Bottom of the lowest band, from local energies, in a body-centred tetragonal lattice with space group I4/mmm

A particle in the infinite continuum has H = −∇² + V, where

V = −2 C₁
C₁ = cos x cos z + cos y cos z

The coordinates are the phases bᵢ·r of the conventional cell's reciprocal basis, so ∇² = ∂x² + ∂y² + 0.75∂z², with energies in units of ħ²b₁²/2m. Reciprocal vectors G = (h, j, l) have integer entries with h + j + l even, and |G|² = h² + j² + 0.75l². Bound the least energy E₀, which is measured from V's mean.

Bounds are rounded outwards (lower ones down, upper ones up). Percentages come from the printed numbers.

Term by term, V ≥ v = −(2×2) = −4. To improve on E₀ ≥ −4, write H = (∇ + ∇S)†·(∇ + ∇S) + ε, with S real and periodic. Here ε = V + ∇²S − |∇S|² is the local energy of exp(−S). The first term is nonnegative and annihilates exp(−S), so min ε ≤ E₀ ≤ max ε (Barta).

Build S from C₁. Each symmetrized wave C below has −∇²C = tC, so its coefficient in ∇Cᵢ·∇Cⱼ is that in CᵢCⱼ times (tᵢ + tⱼ − t)/2.

wave | t | size at most
C₁ | 1.75 | 2
C₂ = cos x cos y | 2 | 1
C₃ = cos 2z | 3 | 1
C₄ = cos 2x + cos 2y | 4 | 2
C₅ = cos x cos y cos 2z | 5 | 1
C₆ = cos 2x cos 2z + cos 2y cos 2z | 7 | 2

C₁² = 1/2 + C₂ + (1/2) C₃ + (1/4) C₄ + C₅ + (1/4) C₆, so |∇C₁|² = 7/8 + (3/4) C₂ + (1/8) C₃ − (1/16) C₄ − (3/4) C₅ − (7/16) C₆

For S = s₁C₁, ε has mean −0.875 s₁², and its terms include C₁ times −2 − 1.75 s₁.

The coefficient −8/7 would make ∇²S cancel V. Tuned for a term-by-term estimate, S = −0.5 C₁ gives
ε = −0.21875 − 1.125 C₁ − 0.1875 C₂ − 0.03125 C₃ + 0.015625 C₄ + 0.1875 C₅ + 0.109375 C₆.
The waves add up to at most 2.907 in size, so E₀ ≥ −3.13.

Tuned for the true minimum, S = −0.66 C₁ gives
ε = −0.38115 − 0.845 C₁ − 0.3267 C₂ − 0.05445 C₃ + 0.027225 C₄ + 0.3267 C₅ + 0.190575 C₆.
At (0, 0, 0), ε ≈ −1.69, and subdivision proves −1.86 ≤ ε ≤ 1.7 everywhere.

Since min ε is concave in S, it can be maximized numerically, and then proved by subdivision. The listed waves join S in order of their terms' sizes in the last ε above. The shortfall is measured from the upper end of −1.1950 ≤ E₀ ≤ −1.1949, which Ritz's method and a Schur complement give in 864 fully symmetric functions (the ground state is positive, so it has that symmetry).

waves in S | rounded coefficient of C₁ | E₀ ≥ | relative shortfall | time
C₁ | −0.66 | −1.854 | 55% | 52 ms
+ C₂, C₆ | −0.84 | −1.417 | 19% | 0.3 s
+ C₃, C₄, C₅ | −0.88 | −1.372 | 15% | 2.1 s
+ 6 more from the previous row's ε | −0.98 | −1.259 | 5.4% | 0.6 s
+ 12 more from the previous row's ε | −1.1 | −1.219 | 2.0% | 0.9 s

Add one wave to C₁ and optimize again. C₂ with a rounded coefficient of −0.13 gives E₀ ≥ −1.614 (removing 36% of the shortfall), C₃ with 0.048 gives −1.700 (23%), C₄ with −0.020 gives −1.700 (23%), C₅ with 0.088 gives −1.595 (39%) and C₆ with 0.039 gives −1.602 (38%).

Second-order perturbation theory gives −2²×(1/2)/1.75 ≈ −1.1429, which is provably too high, by about 4.4% of |E₀|.